Choosing moments to bound the energy of a C₉H₉ anion with one triangle in the Hubbard model

The neutral parent is C₉H₉, with the SMILES [CH2]C1=C(C=CC=C)C1=C. Its nine carbons, numbered in that order, have one π orbital each, and the nine bonds are 1–2–…–7, 8–9, 2–8 and 3–8. The Hamiltonian is H = −t Σ hᵢⱼ + U Σ nᵢ↑nᵢ↓, where hᵢⱼ = Σσ (c†ᵢσ cⱼσ + h.c.) hops along a bond. Here t = 1 and U = 4, so energies are in units of t.

E₀ is the lowest energy of this finite lattice model with 10 π electrons. Which of 10 families of constraints raise a lower bound on it most?

Bounds are rounded outwards (lower ones down, upper ones up). Unless stated otherwise, gaps and percentages come from the printed numbers.

The Hückel levels are −2.446, −1.618, −0.797, −0.618, 0, 0.618, 1.370, 1.618 and 1.872, so 10 free electrons close a shell below a gap of 0.618, at a total of −10.96. With the interaction, the best determinant found, which breaks spin symmetry with |n↑ − n↓| up to 0.88, gives E₀ ≤ −1.054, and a Lanczos vector of spin 0 over 15,876 determinants gives E₀ ≤ −2.236. Their difference, 1.182, serves as the correlation energy.

A ground state makes the matrix ⟨A†B⟩ positive semidefinite for A, B in any list of operators, and has ⟨A†(Σnᵢ − 10)⟩ = 0, so the least ⟨H⟩ under these conditions is a lower bound. The first list has 1, cᵢσ, nᵢ, nᵢ↑nᵢ↓, cᵢ↑cᵢ↓, the spins Sᵢ and their adjoints. Averaging over spin rotations and the symmetry (1↔9, 2↔8) leaves 180 unknown moments, and the bound is −6.942. No state has the optimal moments found. They make atom 2 empty, single and double with probabilities p₀ = 0.000, p₁ = 1.000 and p₂ = 0.000, for which Cauchy–Schwarz limits √(⟨h₁₂⟩² + ⟨h₂₃⟩² + ⟨h₂₈⟩²) to √(8p₁)(√p₀ + √p₂) = 0.00, yet they have √(1.581² + 0.891² + 0.727²) = 1.95.

At atom 2 the equations of motion are
  [c₂↑, H] = −c₁↑ − c₃↑ − c₈↑ + 4n₂↓c₂↑,
  [n₂↓c₂↑, H] = 4n₂↓c₂↑ − (n₂↓c₁↑ − S⁻₂c₁↓ + c†₁↓c₂↑c₂↓) − (n₂↓c₃↑ − S⁻₂c₃↓ + c†₃↓c₂↑c₂↓) − (n₂↓c₈↑ − S⁻₂c₈↓ + c†₈↓c₂↑c₂↓).
They suggest some of these 10 candidates, each taken together with adjoints, spin-rotated images and i ↔ j:
- Hubbard operators: nᵢ↓cᵢ↑ on the 9 atoms
- spin-flip hops: c†ᵢ↑cⱼ↓ on the 9 bonds
- triplet pairs: cᵢ↑cⱼ↑ on the 9 bonds
- spin-dressed electrons: Sᶻᵢcⱼ↑ + S⁻ᵢcⱼ↓ on the 9 bonds
- charge-dressed electrons: nᵢcⱼ↑ on the 9 bonds
- assisted hops: Σσ (nᵢ,−σ − ½)c†ᵢσ cⱼσ on the 9 bonds
- spin-dressed Hubbard operators: Sᶻᵢ(nⱼ↓ − ½)cⱼ↑ + S⁻ᵢ(nⱼ↑ − ½)cⱼ↓ on the 9 bonds
- distant spin dressings: Sᶻᵢcₖ↑ + S⁻ᵢcₖ↓ on the 9 pairs i, k two bonds apart
- distant charge dressings: nᵢcₖ↑ on the 9 pairs i, k two bonds apart
- two-site density matrices: ρ ⪰ 0 on the 9 bonds

Each round tries every candidate left. The table gives the share of the remaining gap that it closes, and the best is kept. A row ends when its family is kept. We stop after six rounds. Figures for sets whose bounds aren't printed use unrounded values.

candidate | round 1 | round 2 | round 3 | round 4 | round 5 | round 6
Hubbard operators | 81%
spin-flip hops | 5% | 0% | 1% | 1% | 0.1% | 0.3%
triplet pairs | 0% | 0% | 0% | 0% | 0% | 0%
spin-dressed electrons | 0% | 57%
charge-dressed electrons | 48% | 23% | 15% | 23% | 18% | 12%
assisted hops | 50% | 9% | 3% | 1% | 9% | 1%
spin-dressed Hubbard operators | 0% | 15% | 26% | 37%
distant spin dressings | 0% | 32% | 29%
distant charge dressings | 0.1% | 9% | 4% | 4% | 6% | 6%
two-site density matrices | 49% | 17% | 4% | 3% | 18%

round | added | moments | largest block | seconds for the kept set | E₀ ≥ | gap/correlation energy
1 | Hubbard operators | 250 | 14 | 0.04 | −3.124 | 75%
2 | spin-dressed electrons | 476 | 27 | 0.1 | −2.620 | 32%
3 | distant spin dressings | 813 | 39 | 0.3 | −2.510 | 23%
4 | spin-dressed Hubbard operators | 1251 | 52 | 0.8 | −2.409 | 15%
5 | two-site density matrices | 1251 | 52 | 0.8 | −2.377 | 12%
6 | charge-dressed electrons | 1802 | 65 | 2.0 | −2.360 | 10%

The spin-dressed electrons work together with the Hubbard operators: they raise the bound by under 0.001 in round 1, but by 0.504 in round 2. Once the Hubbard operators are in, the gain from assisted hops falls from 2.371 to 0.081. Leaving one family out of the final set multiplies its gap by 6.1 (Hubbard operators), 2.7 (spin-dressed electrons), 1.66 (distant spin dressings), 1.67 (spin-dressed Hubbard operators), 1.15 (two-site density matrices) and 1.14 (charge-dressed electrons).

Here are some uncertified moments of the optima found, beside the symmetry-averaged trial state's. Spin correlations are left out where the energy needn't fix them yet.

moment | round 1 | round 2 | round 6 | trial state
⟨n₁⟩ | 1.076 | 1.106 | 1.114 | 1.124
⟨n₂⟩ | 1.111 | 1.097 | 1.101 | 1.099
⟨n₃⟩ | 1.116 | 1.142 | 1.163 | 1.183
⟨n₄⟩ | 1.125 | 1.138 | 1.129 | 1.119
⟨n₅⟩ | 1.147 | 1.140 | 1.134 | 1.135
⟨n₁↑n₁↓⟩ | 0.111 | 0.147 | 0.157 | 0.169
⟨n₂↑n₂↓⟩ | 0.185 | 0.186 | 0.195 | 0.194
⟨n₃↑n₃↓⟩ | 0.171 | 0.214 | 0.242 | 0.263
⟨n₄↑n₄↓⟩ | 0.178 | 0.202 | 0.205 | 0.204
⟨n₅↑n₅↓⟩ | 0.193 | 0.202 | 0.205 | 0.206
⟨h₁₂⟩ | 1.222 | 1.241 | 1.253 | 1.282
⟨h₂₃⟩ | 0.745 | 0.733 | 0.734 | 0.729
⟨h₂₈⟩ | 0.707 | 0.682 | 0.634 | 0.578
⟨h₃₄⟩ | 1.016 | 1.048 | 1.049 | 1.028
⟨h₄₅⟩ | 1.082 | 1.061 | 1.114 | 1.148
⟨S₁·S₂⟩ | – | −0.415 | −0.420 | −0.432
⟨S₂·S₃⟩ | – | −0.087 | −0.079 | −0.072
⟨S₂·S₈⟩ | – | −0.079 | −0.050 | −0.041
⟨S₃·S₄⟩ | – | −0.262 | −0.233 | −0.209

The mean occupations per one-electron orbital, each rounded on its own, are:

level | round 1 | round 2 | round 6 | trial state
−2.446 | 1.995 | 1.921 | 1.913 | 1.903
−1.618 | 1.965 | 1.880 | 1.854 | 1.839
−0.797 | 1.754 | 1.789 | 1.797 | 1.781
−0.618 | 1.670 | 1.748 | 1.754 | 1.750
0.000 | 1.276 | 1.515 | 1.591 | 1.717
0.618 | 0.653 | 0.545 | 0.474 | 0.377
1.370 | 0.292 | 0.243 | 0.233 | 0.239
1.618 | 0.228 | 0.211 | 0.223 | 0.230
1.872 | 0.166 | 0.147 | 0.161 | 0.164

With the multipliers checked in interval arithmetic, the families kept give −2.360 ≤ E₀ ≤ −2.236. For other values of U, here is the bracket with the first list and Hubbard operators, and the share of it that one more family closes.

U | 1 | 2 | 8 | 16
E₀ ≤ | −8.312 | −6.007 | 3.413 | 12.461
E₀ ≥ | −8.449 | −6.413 | 2.056 | 10.858
spin-flip hops | 0% | 0% | 0% | 0%
triplet pairs | 0% | 0% | 0% | 0%
spin-dressed electrons | 55% | 56% | 60% | 64%
charge-dressed electrons | 28% | 24% | 30% | 49%
assisted hops | 0.1% | 2% | 34% | 64%
spin-dressed Hubbard operators | 13% | 12% | 24% | 40%
distant spin dressings | 45% | 39% | 30% | 26%
distant charge dressings | 20% | 14% | 6% | 8%
two-site density matrices | 1% | 4% | 42% | 67%